Moment hierarchy for a compass-type model on the J₁–J₂ square lattice, K = (−1, −0.5)

Spins 1/2 with Pauli matrices σ = (X, Y, Z) sit on the infinite J₁–J₂ square lattice. Its 2D cell has two sites (A1, A2), and A2(1,0) is A2 shifted by (1,0) cells. Each cell's eight bonds form two symmetry classes:
class 1, K₁ = −1: x-bonds A1–A2, A1–A2(1,0), A1–A2(0,1), A1–A2(1,1) (first neighbours, making a connected net)
class 2, K₂ = −0.5: y-bonds A1–A1(1,0), A2–A2(0,1); z-bonds A1–A1(0,1), A2–A2(1,0) (second neighbours, making separate nets)
H = Σ K σᵞᵢσᵞⱼ counts each bond once. Here γ is the bond's own axis. Bound the ground-state energy per site, e.

Bounds and proved ranges are rounded outwards (lower ends down, upper ends up). Gaps and percentages come from the printed numbers.

Let k₁, k₂ be the means of ⟨σᵞσᵞ⟩ over each class. Then e = −2k₁ − k₂. A symmetry that permutes the bonds' axes permutes X, Y and Z with them, by a rotation that includes time reversal if the permutation is odd. Squares give a first bound. Products are symmetrized, so that anticommuting strings cancel, and a string outside H is bounded by ±1.
Call A1 site 0 and A2, A2(1,0), A2(0,1), A2(1,1), A1(1,0), A1(−1,0), A1(0,1), A1(0,−1) sites 1 to 8, with T₁ = X₀X₁+X₀X₂+X₀X₃+X₀X₄ and T₂ = Y₀Y₅+Y₀Y₆+Z₀Z₇+Z₀Z₈. For V = −4.2 + T₁ + 0.5 T₂,
  0 ≤ V² = 17.64 − 8.4 T₁ − 4.2 T₂ + T₁² + T₁T₂ + 0.25 T₂².
On average T₁ = 4k₁, T₂ = 4k₂, T₁² ≤ 16, T₁T₂ = 0 and T₂² ≤ 8, so −33.6 k₁ − 16.8 k₂ ≥ −35.64.
Multiplying by 5/84 gives e ≥ −2.1215.

Any state bounds e from above. These repeat a unit along the given cell vectors, perhaps with commuting or disjoint gates on top, so that interval arithmetic can evaluate them on the infinite lattice.
optimized unit | repeated by | e ≤
two unentangled spins | (1,0) (0,1) | −2 + 10⁻⁶
two spins with 8 commuting gates exp(−iθSᶻSᶻ), one a bond, in local axes | (1,0) (0,1) | −2.0310
one 16-site cluster | (2,2) (2,−2) | −2.0176
one 16-site cluster joined by three 4-site gates | (2,−2) (1,3) | −2.0242

The matrix ⟨P†Q⟩ over any list of operators is positive semidefinite in every state. A ground state averaged over symmetries keeps its energy, so entries can be equated under translations and 16 point operations, and many vanish or coincide by spin symmetries and time reversal. Optimizing over the remaining entries, or moments, is a semidefinite program, whose dual certificate is verified in interval arithmetic. The list is centred on A1, with 1 included, and reach is the sum of an operator's sites' distances from the centre, in bonds. For example, with A1, A2, A1(1,0), A1(0,1) as sites 0 to 3, the matrix's real part includes
P \ Q | X₀ | X₁ | iY₀Z₃ | iZ₀Y₂
X₀ | 1 | k₁ | −k₂ | k₂
X₁ | k₁ | 1 | 0 | 0
iY₀Z₃ | −k₂ | 0 | 1 | 0
iZ₀Y₂ | k₂ | 0 | 0 | 1

rung | operators added (how many) | moments | e ≥ | relative gap to −2.0310 | uncertified k₁, k₂ | seconds
1 | X, Y, Z to reach 1 (27); H's own bond strings to reach 1 (8) | 10 | −2.1214 | 4.5% | 0.94, 0.24 | <0.1
2 | X, Y, Z to reach 3 (147); H's own bond strings to reach 3 (52) | 107 | −2.1214 | 4.5% | 0.94, 0.24 | 0.1
3 | other Pauli strings on bonds to reach 2 (160) | 218 | −2.0376 | 0.32% | 0.98, 0.08 | 0.3
4 | products of spins two steps apart to reach 2 (288) | 708 | −2.0331 | 0.10% | 0.98, 0.07 | 0.9
5 | three-spin products to reach 2 (756) | 1360 | −2.0318 | 0.039% | 0.98, 0.06 | 5
6 | X, Y, Z to reach 4 (243); H's own bond strings to reach 6 (156); other Pauli strings on bonds to reach 6 (1248); products of spins two steps apart to reach 3 (648) | 6471 | −2.0316 | 0.030% | 0.98, 0.06 | 110
Three-spin products live on connected triples.

Starting from rung 5's −2.0318, each group of operators is either dropped or extended by one shell, and the extensions' gains were used to choose rung 6:
operators | e ≥ if dropped | next reach (how many) | moments | e ≥ if extended
X, Y, Z | −2.0318 | 4 (243) | 2336 | −2.0318
H's own bond strings | −2.0319 | 4 (72) | 1462 | −2.0318
other Pauli strings on bonds | −2.0319 | 3 (416) | 1725 | −2.0317
products of spins two steps apart | −2.0320 | 3 (648) | 2072 | −2.0317
three-spin products | −2.0331 | not run | – | –

Rung 6 raises the −2.1215 worked out above to −2.0316, with a separate certificate that isn't printed. So −2.0316 ≤ e ≤ −2.0310. Diagonalizing 16 sites with periods (2,2) (2,−2) gives an uncertified −2.0315. Minimizing and maximizing a mean under rung 5 and e ≤ −2.0310 bounds it too.
symmetry-averaged mean | rung 6, uncertified | best trial state | proved range
k₁ | 0.984 | 0.985 | 0.978 to 0.989
k₂ | 0.064 | 0.062 | 0.054 to 0.075

At other values of K₂, rung 5 and a state with commuting gates, its repeating unit and angles chosen afresh for each row, give these bounds, beside the rung's uncertified means:
K₂ | e ≥ | e ≤ | relative gap | k₁ | k₂
−1.1 | −2.1656 | −2.1470 | 0.87% | 0.90 | 0.17
−0.9 | −2.1072 | −2.0993 | 0.38% | 0.94 | 0.13
−0.7 | −2.0633 | −2.0605 | 0.14% | 0.97 | 0.09
−0.3 | −2.0114 | −2.0112 | 0.0099% | 0.99 | 0.04
−0.1 | −2.0013 | −2.0012 | 0.0050% | 1.00 | 0.01
0.3 | −2.0114 | −2.0112 | 0.0099% | 0.99 | −0.04